Sturmian bounds for H₁₄¹³⁺ as a heptagon with spokes

Nuclei 1–7 (charge 1) are at height z = 0, 0.92 from the z axis, at azimuths 0°, 360/7°, …, 2160/7°; nuclei 8–14 (charge 1) are at height z = 0, 1.72 from the z axis, at azimuths 0°, 360/7°, …, 2160/7°. They are held fixed. An electron in ℝ³, at distances r₁, …, r₁₄ from them, has H = −½Δ − 1/r₁ − … − 1/r₁₄ in atomic units. We enclose its ground energy E.

Bounds are rounded outwards (lower ones down, upper ones up), and the ratios Mv/v up for E's lower bound and down for its upper one. Gaps and percentages of −E come from the printed bounds.

The point group D₇h makes the sites within {1–7} and {8–14} equivalent. The table gives the distances Rᵢⱼ, the potential of the other charges Zⱼ, and ⟨H⟩ (rounded up) in each nucleus's own 1s orbital. Distances, overlaps and matrices are shown rounded, but used unrounded.
site | to 1–7 | to 8–14 | Σ Zⱼ/Rᵢⱼ | 1s energy
1 | 0.798 (×2), 1.44 (×2), 1.79 (×2) | 0.8, 1.35 (×2), 2.12 (×2), 2.58 (×2) | 9.46 | −8.02
8 | 0.8, 1.35 (×2), 2.12 (×2), 2.58 (×2) | 1.49 (×2), 2.69 (×2), 3.35 (×2) | 7.12 | −6.69
Site 1 gives E ≤ −8.02, and merging all 14 units of charge gives E ≥ −98.

In the inner product of −½Δ + k²/2, k/rᵢ = Σₙ Pᵢₙ/n, where Pᵢₙ projects on the n² Sturmians of shell n about site i (hydrogen orbitals, all with exponent k). So H ≥ −k²/2 exactly when K = Σ ZᵢPᵢₙ/n is at most k (Birman–Schwinger). Past shell N, replacing 1/n by 1/(N+1) raises K and gives a lower bound on E, while replacing it by 0 gives an upper bound. As Σₙ Pᵢₙ = 1, either leaves a finite matrix.

For N = 1, K ≤ 7 + ½Σ ZᵢPᵢ₁, and that sum's nonzero eigenvalues are those of Mᵢⱼ = S(Rᵢⱼ)Zⱼ, with the overlap S(R) = (1+kR)e^(−kR). For a positive v, the top one lies between the least and greatest (Mv)ᵢ/vᵢ (Collatz–Wielandt). At k = 7.6, S(0.798) = 0.016, S(0.8) = 0.016 and the rest are under 0.0005. Here are M, with its columns summed over equivalent sites, and a v:
M | 1–7 | 8–14 | v | Mv/v
1 | 1.033 | 0.017 | 1 | 1.051
8 | 0.017 | 1.000 | 1 | 1.018
So K ≤ 7 + 1.051/2 ≤ 7.6, and E ≥ −28.88.
For the upper bound, K ≥ Σ ZᵢPᵢ₁. At k = 2.5, S(0.798) = 0.407, S(0.8) = 0.406, S(1.35) = 0.149, S(1.44) = 0.126, S(1.49) = 0.113, S(1.79) = 0.062, S(2.12) = 0.031, S(2.58) = 0.012, S(2.69) = 0.0093 and S(3.35) = 0.0021. Here are M, with its columns summed over equivalent sites, and a v:
M | 1–7 | 8–14 | v | Mv/v
1 | 2.190 | 0.789 | 2 | 2.584
8 | 0.789 | 1.250 | 1 | 2.828
So K reaches 2.584 ≥ 2.5, and E ≤ −3.125.

For N = 2, K ≤ 14/3 + Σ Zᵢ(2Pᵢ₁/3 + Pᵢ₂/6). The ground state is positive, hence symmetric, which leaves 6 functions: the 1s, the 2s and the 2p that points away from the centroid, each summed over equivalent sites and divided by the root of their number. With w = kR, overlaps along a bond are e^(−w) times −2w²/3 (1s, 2s), 1+w−2w²/3+w³/3 (2s, 2s), 2w(1+w)/3 (1s, facing 2p), w(1+w−w²)/3 (2s, facing 2p), 1+w−w³/3 (parallel 2pσ) and 1+w+w²/3 (2pπ). At k = 5.6, let G be the Gram matrix, and d be 5.6 − 14/3 divided by 2Zᵢ/3 or Zᵢ/6. Then G ≤ diag(d) proves K ≤ k.
G | 1s on 1–7 | 2s on 1–7 | 2p on 1–7 | 1s on 8–14 | 2s on 8–14 | 2p on 8–14 | d
1s on 1–7 | 1.132 | −0.338 | −0.192 | 0.071 | −0.192 | −0.224 | 1.4
2s on 1–7 | −0.338 | 1.615 | 0.315 | −0.192 | 0.376 | 0.361 | 5.6
2p on 1–7 | −0.192 | 0.315 | 1.429 | 0.189 | −0.256 | −0.270 | 5.6
1s on 8–14 | 0.071 | −0.192 | 0.189 | 1.004 | −0.022 | −0.011 | 1.4
2s on 8–14 | −0.192 | 0.376 | −0.256 | −0.022 | 1.074 | 0.035 | 5.6
2p on 8–14 | −0.224 | 0.361 | −0.270 | −0.011 | 0.035 | 1.029 | 5.6
diag(d) − G has the positive pivots 0.268, 3.56, 3.95, 0.352, 4.24 and 4.20, so E ≥ −15.68.

More shells, with k tuned, give these bounds in interval arithmetic. Only functions invariant under D₇h are needed, as the ground state is positive.
N | functions | tail 14/(N+1) | lower | upper | gap/(−E) | time
1 | 2 | 7 | −28.3 | −3.2 | 249% | 30 ms
2 | 6 | 14/3 | −15.2 | −5.2 | 99% | 30 ms
3 | 14 | 7/2 | −11.6 | −7.0 | 46% | 20 ms
4 | 26 | 14/5 | −10.6 | −8.3 | 23% | 30 ms
6 | 68 | 2 | −10.15 | −9.76 | 3.9% | 40 ms
8 | 140 | 14/9 | −10.110 | −10.049 | 0.60% | 60 ms
12 | 406 | 14/13 | −10.100 | −10.089 | 0.11% | 0.3 s
16 | 888 | 14/17 | −10.0977 | −10.0935 | 0.042% | 2.1 s
20 | 1650 | 2/3 | −10.0971 | −10.0948 | 0.023% | 7.2 s
From N = 12 to 20 the gap falls like N^−3.1. The upper bound passes site 1's −8.02 by N = 4. An uncertified Ritz calculation in 638 Gaussians gives −10.0961.

A cut only misprices the weight beyond it. Here, uncertified, are the N = 20 trial state's weights ⟨Pᵢₙ⟩ in percent, the Gaussians' ⟨1/rᵢ⟩ = −∂E/∂Zᵢ, and the same derivative of the N = 2 lower bound.
site | n=1 | 2 | 3 | 4 | 5 | 6 | n>6 | ⟨1/rᵢ⟩ | at N=2
1 | 11.7 | 22.9 | 26.7 | 21.4 | 11.7 | 3.9 | 1.7 | 1.05 | 2.11
8 | 0.9 | 5.0 | 14.4 | 23.2 | 23.2 | 17.0 | 16.3 | 0.609 | 1.70
So ⟨−½Δ⟩ ≈ −10.10 + 7×1.05 + 7×0.609 ≈ 1.5. Cutting only some sites from 16 shells to 2 drops the lower bound from −10.10 to −12.71 for {8–14} (26% of −E) and −11.17 for {1–7} (11%).

Multiplying every length by t, at N = 16, with the nuclear repulsion U ≥ 58.03/t:
t | E | gap/(−E) | E + U at least
0.25 | [−29.9206, −29.9183] | 0.0077% | 202
0.5 | [−17.8549, −17.8521] | 0.016% | 98.2
0.75 | [−12.8588, −12.8553] | 0.027% | 64.5
1 | [−10.0977, −10.0935] | 0.042% | 47.9
1.25 | [−8.3380, −8.3328] | 0.062% | 38.0
1.5 | [−7.1155, −7.1093] | 0.087% | 31.5
2 | [−5.5255, −5.5164] | 0.16% | 23.4
E rises with t (Lieb–Simon), so each row's lower bound holds out to the next, starting from −98 at t = 0. That keeps E + U above hydrogen's −0.5 for all t ≤ 2.